Order of two Bloch levels at Γ in an orthorhombic lattice with space group Pna2₁

A particle in the infinite continuum has H = −∇² + V, with

V = −2.5 C₁ + 1.5 C₂ + 2 C₃ + 1.5 C₄
C₁ = cos x cos y
C₂ = sin y sin z
C₃ = sin x cos y cos z
C₄ = sin 2x sin y

The coordinates are the phases bᵢ·r of the cell's reciprocal basis, so ∇² = ∂x² + 1.5∂y² + 2∂z², with energies in units of ħ²b₁²/2m. Reciprocal vectors G = (h, j, l) have integer entries, and |G|² = h² + 1.5j² + 2l².

At Bloch vector k = (0, 0, 0), sector A is even under (x, y, z) → (−x + π, y + π, z + π), and odd under (−x, −y, z + π). Sector B is even under (−x, −y, z + π), and odd under (−x + π, y + π, z + π). Bound their lowest levels, E_A and E_B, and Δ = E_B − E_A.

Bounds are rounded outwards (lower ones down, upper ones up). Percentages and bounds on Δ come from the printed numbers.

Term by term V ≥ −(2.5×1 + 1.5×1 + 2×1 + 1.5×1) = −7.5, and subdividing the cell proves V ≥ v = −3.8.

Sector A has symmetrized waves of kinetic energy 1, 2.5, 3, …, of which 14 are needed.

function | kinetic energy t | mean square
f₁ = sin x | 1 | 1/2
f₂ = cos x sin y | 2.5 | 1/4
f₃ = cos x cos z | 3 | 1/4
f₄ = cos y cos z | 3.5 | 1/4
f₅ = sin x sin y sin z | 4.5 | 1/8
f₆ = sin 2x cos y | 5.5 | 1/4
f₇ = sin x cos 2y | 7 | 1/4
f₈ = cos 2x cos y cos z | 7.5 | 1/8
f₉ = cos x cos 2y cos z | 9 | 1/8
f₁₀ = sin x cos 2z | 9 | 1/4
f₁₁ = cos 3x sin y | 10.5 | 1/4
f₁₂ = sin 2x sin 2y cos z | 12 | 1/8
f₁₃ = sin 2y sin 2z | 14 | 1/4
f₁₄ = sin x cos 2y cos 2z | 15 | 1/8

C₁f₁ = (1/2) f₆
C₂f₁ = f₅
C₃f₁ = (1/2) f₄ − (1/2) f₈
C₄f₁ = (1/2) f₂ − (1/2) f₁₁
Vf₁ = 0.75 f₂ + f₄ + 1.5 f₅ − 1.25 f₆ − f₈ − 0.75 f₁₁
C₁f₄ = (1/2) f₃ + (1/2) f₉
C₂f₄ = (1/4) f₁₃
C₃f₄ = (1/4) f₁ + (1/4) f₇ + (1/4) f₁₀ + (1/4) f₁₄
C₄f₄ = (1/2) f₁₂
Vf₄ = 0.5 f₁ − 1.25 f₃ + 0.5 f₇ − 1.25 f₉ + 0.5 f₁₀ + 0.75 f₁₂ + 0.375 f₁₃ + 0.5 f₁₄

So f₁ has energy θ = 1, and squared couplings (after normalization) w₂ = 0.75²/2 = 0.28125, w₄ = 1²/2 = 0.5, w₅ = 1.5²/4 = 0.5625, w₆ = 1.25²/2 = 0.78125, w₈ = 1²/4 = 0.25 and w₁₁ = 0.75²/2 = 0.28125. Orthogonal to f₁ and f₄, H ≥ t + v ≥ 2.5 − 3.8 = −1.3. So E = −1.47 is a lower bound if the Schur complement of H − E on f₁ and f₄ is nonnegative. Each other function lowers that by at most the product of its couplings over t + v − E, which leaves 1/2 × [[a, b], [b, c]], with
a = 2.47 − 0.28125/0.17 − 0.5625/2.17 − 0.78125/3.17 − 0.25/5.17 − 0.28125/8.17 ≥ 0.227
c = 2.485 − 0.78125/0.67 − 0.125/4.67 − 0.515625/6.67 − 0.140625/9.67 − 0.0703125/11.67 − 0.0625/12.67 ≥ 1.189
b = 0.5
As a > 0 and ac ≥ b², E_A ≥ −1.47. From above, f₁ + u f₄ has energy (1 + u + 1.75 u²)/(1 + 0.5 u²), and u = −0.37 gives E_A ≤ 0.82.

Sector B starts at t = 1, 1.5, 2.5, …, of which twelve are needed.

function | t | mean square
g₁ = cos x | 1 | 1/2
g₂ = cos y | 1.5 | 1/2
g₃ = sin x sin y | 2.5 | 1/4
g₄ = sin x cos z | 3 | 1/4
g₅ = cos x sin y sin z | 4.5 | 1/8
g₆ = cos 2x cos y | 5.5 | 1/4
g₇ = cos x cos 2y | 7 | 1/4
g₈ = sin 2x cos y cos z | 7.5 | 1/8
g₉ = sin 2y sin z | 8 | 1/4
g₁₀ = sin x cos 2y cos z | 9 | 1/8
g₁₁ = sin 2x sin 2y | 10 | 1/4
g₁₂ = sin 3x sin y | 10.5 | 1/4

C₁g₁ = (1/2) g₂ + (1/2) g₆
C₂g₁ = g₅
C₃g₁ = (1/2) g₈
C₄g₁ = (1/2) g₃ + (1/2) g₁₂
Vg₁ = −1.25 g₂ + 0.75 g₃ + 1.5 g₅ − 1.25 g₆ + g₈ + 0.75 g₁₂
C₁g₂ = (1/2) g₁ + (1/2) g₇
C₂g₂ = (1/2) g₉
C₃g₂ = (1/2) g₄ + (1/2) g₁₀
C₄g₂ = (1/2) g₁₁
Vg₂ = −1.25 g₁ + g₄ − 1.25 g₇ + 0.75 g₉ + g₁₀ + 0.75 g₁₁

Here θ = 1, and w₂ = 1.25² = 1.5625, w₃ = 0.75²/2 = 0.28125, w₅ = 1.5²/4 = 0.5625, w₆ = 1.25²/2 = 0.78125, w₈ = 1²/4 = 0.25 and w₁₂ = 0.75²/2 = 0.28125. Keeping g₁ and g₂, with E = −1.54 below 2.5 − 3.8:
a = 2.54 − 0.28125/0.24 − 0.5625/2.24 − 0.78125/3.24 − 0.25/5.24 − 0.28125/8.24 ≥ 0.794
c = 3.04 − 0.5/0.74 − 0.78125/4.74 − 0.28125/5.74 − 0.25/6.74 − 0.28125/7.74 ≥ 2.077
b = −1.25
As a > 0 and ac ≥ b², E_B ≥ −1.54. From above, g₁ + u g₂ has energy (1 − 2.5 u + 1.5 u²)/(1 + u²), and u = 0.82 gives E_B ≤ −0.02.

So far −2.36 ≤ Δ ≤ 1.45, which leaves the order open. Now let P project on a sector's n functions of least kinetic energy, listed above or not. Ritz's upper bound ignores the rest. Schur's lower bound keeps the couplings to them, but lowers V to −3.8 among them. Aronszajn's lowers W = V + 3.8 ≥ 0 to WP(PWP)⁻¹PW, and also bounds the second level, which Temple's inequality needs.

sector | n | Ritz (upper) | Schur | Aronszajn | Temple | (upper − best lower)/splitting | time
A | 1 | 1.00 | −1.49 | −1.36 | no bound | 362% | 4 ms
A | 4 | 0.81 | −1.14 | −0.63 | no bound | 221% | 4 ms
A | 9 | 0.33 | 0.10 | 0.14 | −0.78 | 29% | 4 ms
A | 22 | 0.241 | 0.208 | 0.211 | −0.006 | 4.6% | 6 ms
A | 50 | 0.21819 | 0.21723 | 0.21726 | 0.20259 | 0.14% | 11 ms
A | 111 | 0.2173812 | 0.2173768 | 0.2173769 | 0.2172580 | 0.00066% | 31 ms
B | 1 | 1.00 | −2.79 | −2.36 | no bound | 515% | 4 ms
B | 3 | −0.09 | −1.20 | −1.02 | no bound | 142% | 4 ms
B | 7 | −0.23 | −0.61 | −0.56 | −1.36 | 51% | 4 ms
B | 18 | −0.394 | −0.453 | −0.449 | −0.620 | 8.4% | 5 ms
B | 43 | −0.4341 | −0.4356 | −0.4355 | −0.4468 | 0.21% | 9 ms
B | 97 | −0.435273 | −0.435305 | −0.435304 | −0.435716 | 0.0047% | 25 ms
B | 215 | −0.43530102 | −0.43530107 | −0.43530108 | −0.43530226 | 7.7×10⁻⁶% | 0.1 s

Hence −0.65268227 ≤ Δ ≤ −0.65267792, and B is lower. Among all the levels at this k (uncertified), E_A is band 3 and E_B is band 2.

First-order perturbation theory gives Δ = 0, missing the splitting. Second order gives 1 − 0.28125/1.5 − 0.5/2.5 − 0.5625/3.5 − 0.78125/4.5 − 0.25/6.5 − 0.28125/9.5 ≈ 0.2101 for A, which is provably too low, by about 1.1% of |Δ|. For B it gives 1 − 1.5625/0.5 − 0.28125/1.5 − 0.5625/3.5 − 0.78125/4.5 − 0.25/6.5 − 0.28125/9.5 ≈ −2.7149, which is provably too low, by about 349% of |Δ|.

Against E_A ≈ 0.217, at n = 9 the Ritz value, 0.323, is 0.106 too high and the Schur bound, 0.100, is 0.117 too low. The omitted part of the state has mean kinetic energy 8.5 and mean potential −0.3 (uncertified), where the bound assumes −3.8. Giving every omitted function the least of their kinetic energies, 6, makes the Schur bound −0.123, which multiplies its error by 2.9. Using the floor −7.5 instead makes the Schur bound −1.871, which multiplies its error by 18.